Bounds on the spin states of ions of spin 1/2 and 1 joined by a ligand at 135°

The cluster has five orbitals and seven electrons, with model parameters in eV:
- ion A: orbital d₁ at ε = 1; U = 4
- ligand L: orbitals x and y at ε = −6; U = 4, J = 1.2
- ion B: orbitals d₁ and d₂ at ε = −1.4; U = 4, J = 0.8
Each atom has Σ εᵢnᵢ + U Σ nᵢ↑nᵢ↓, plus Kanamori's (U − 5J/2)nᵢnⱼ − 2J Sᵢ·Sⱼ + J(c†ᵢ↑c†ᵢ↓cⱼ↓cⱼ↑ + h.c.) for each pair of its orbitals. The hopping −t Σσ (c†ᵢσ cⱼσ + h.c.) has t = 0.92 for A(d₁)–L(x); t = −0.92 for B(d₁)–L(x); t = 0.38 for A(d₁)–L(y) and B(d₁)–L(y).

E(S) is this finite model's lowest energy with total spin S, measured from −12.2 eV, the rounded minimum without hopping. Which spin is lowest, and how much of the Hilbert space does a proof need?

Bounds are rounded outwards (lower ones down, upper ones up, after a tiny safety margin that can shift even round values). Unless stated otherwise, differences and percentages come from the printed numbers.

Write n(s) for an atom with n electrons and spin s. The atomic multiplets used below are
- A: 0(0) at 0; 1(1/2) at 1; 2(0) at 6
- L: 2(1) at −11.6; 2(0) at −9.2 and −6.8; 3(1/2) at −12; 4(0) at −12
- B: 1(1/2) at −1.4; 2(1) at −1.2; 2(0) at 0.4; 3(1/2) at 3.8

Sort the states of spin S into classes by the multiplet on each atom. If a state's parts have lengths xₖ, then ⟨H⟩ ≥ Σ fₖxₖ² − 2Σ τₖₗxₖxₗ, where fₖ is class k's atomic energy and τₖₗ, for l < k, is the norm of the hopping between two classes. So this comparison matrix's lowest eigenvalue bounds E(S) from below. H also conserves the parity of the electron count in each of {A(d₁), L(x), L(y), B(d₁)} and B(d₂), so each parity sector can have its own matrix, and E(S) is at least the least of their bounds. Numerically a lowest state lies in (even, odd) for S = 1/2 and 3/2. There the matrix has 10 classes for S = 1/2 and four classes for S = 3/2.

class | A L B | f | τ to earlier rows, S = 1/2 | τ to earlier rows, S = 3/2 | x² at the bound, S = 1/2 | true weight
1 | 1(1/2) 4(0) 2(1) | 0 | – | – | 0.882 | 0.924
2 | 1(1/2) 4(0) 2(0) | 1.6 | – | no such state | 0.016 | 0.00003
3 | 0(0) 4(0) 3(1/2) | 4 | – | no such state | 0.005 | 0.002
4 | 2(0) 4(0) 1(1/2) | 4.8 | – | no such state | 0.002 | 0.001
5 | 1(1/2) 3(1/2) 3(1/2) | 5 | 0.995 to 1, 0.995 to 2, 1.41 to 3 | 0.995 to 1 | 0.053 | 0.036
6 | 2(0) 3(1/2) 2(1) | 5 | 0.995 to 1, 1.22 to 4 | 0.995 to 1 | 0.038 | 0.036
7 | 2(0) 3(1/2) 2(0) | 6.6 | 0.995 to 2, 0.704 to 4 | no such state | 0.0009 | 0.00004
8 | 2(0) 2(1) 3(1/2) | 10.4 | 0.995 to 5, 0.498 to 6, 0.862 to 7 | 0.995 to 5, 0.995 to 6 | 0.001 | 0.0001
9 | 2(0) 2(0) 3(1/2) | 12.8 | 0.995 to 5, 0.862 to 6, 0.498 to 7 | no such state | 0.001 | 0.0006
10 | 2(0) 2(0) 3(1/2) | 15.2 | 0.995 to 5, 0.862 to 6, 0.498 to 7 | no such state | 0.0007 | 0.0003

With their entries unrounded, the matrices' lowest eigenvalues are at least −0.450 and −0.382. Next, keep all states below a cut in f. Alone they give an upper bound. Keeping their coupling to the rest, whose own block is replaced by floors from its comparison matrix, gives a lower bound. For S = 1/2 the cuts keep 1, 3, 18, 24 and 37 of 40 states. The last row is a verified diagonalization, and the others took 0.1 s in all.

method | E(1/2) | E(3/2)
classes by charge alone | ≥ −0.627 | ≥ −0.385
classes by multiplet | ≥ −0.484 | ≥ −0.385
classes by multiplet and parity | ≥ −0.450 | ≥ −0.382
cut at 1 eV | [−0.450, 0.001] | [−0.382, 0.001]
cut at 3 eV | [−0.450, 0.001] | [−0.382, 0.001]
cut at 6 eV | [−0.394, −0.379] | [−0.376, −0.369]
cut at 10 eV | [−0.394, −0.379] | [−0.376, −0.369]
cut at 16 eV | [−0.394, −0.393] | [−0.376, −0.375]
all states | [−0.3934, −0.3933] | [−0.3752, −0.3751]

For S = 1/2 the multiplet bound in the sector shown misses the last row's upper end by 0.0567 eV, or 14% of |E(1/2)|, which measures the gain from hopping. Making the true state's couplings between classes all negative accounts for <0.1% of the unrounded slack; that part is interference around loops of classes. The ground state is a doublet, and the quartet is 18.1 to 18.3 meV higher. Given its upper bound, the rows down to classes by charge alone already exclude the other spin shown.

With every hopping scaled, the bound by multiplet and parity and a numerical eigenvector give these brackets.

factor | E(1/2) | E(3/2) | width/|E(1/2)|
0.25 | [−0.02498, −0.02475] | [−0.02471, −0.02467] | 0.93%
0.5 | [−0.1025, −0.0988] | [−0.09809, −0.09763] | 3.7%
1.5 | [−1.131, −0.876] | [−0.822, −0.797] | 29%
2 | [−2.142, −1.533] | [−1.388, −1.327] | 40%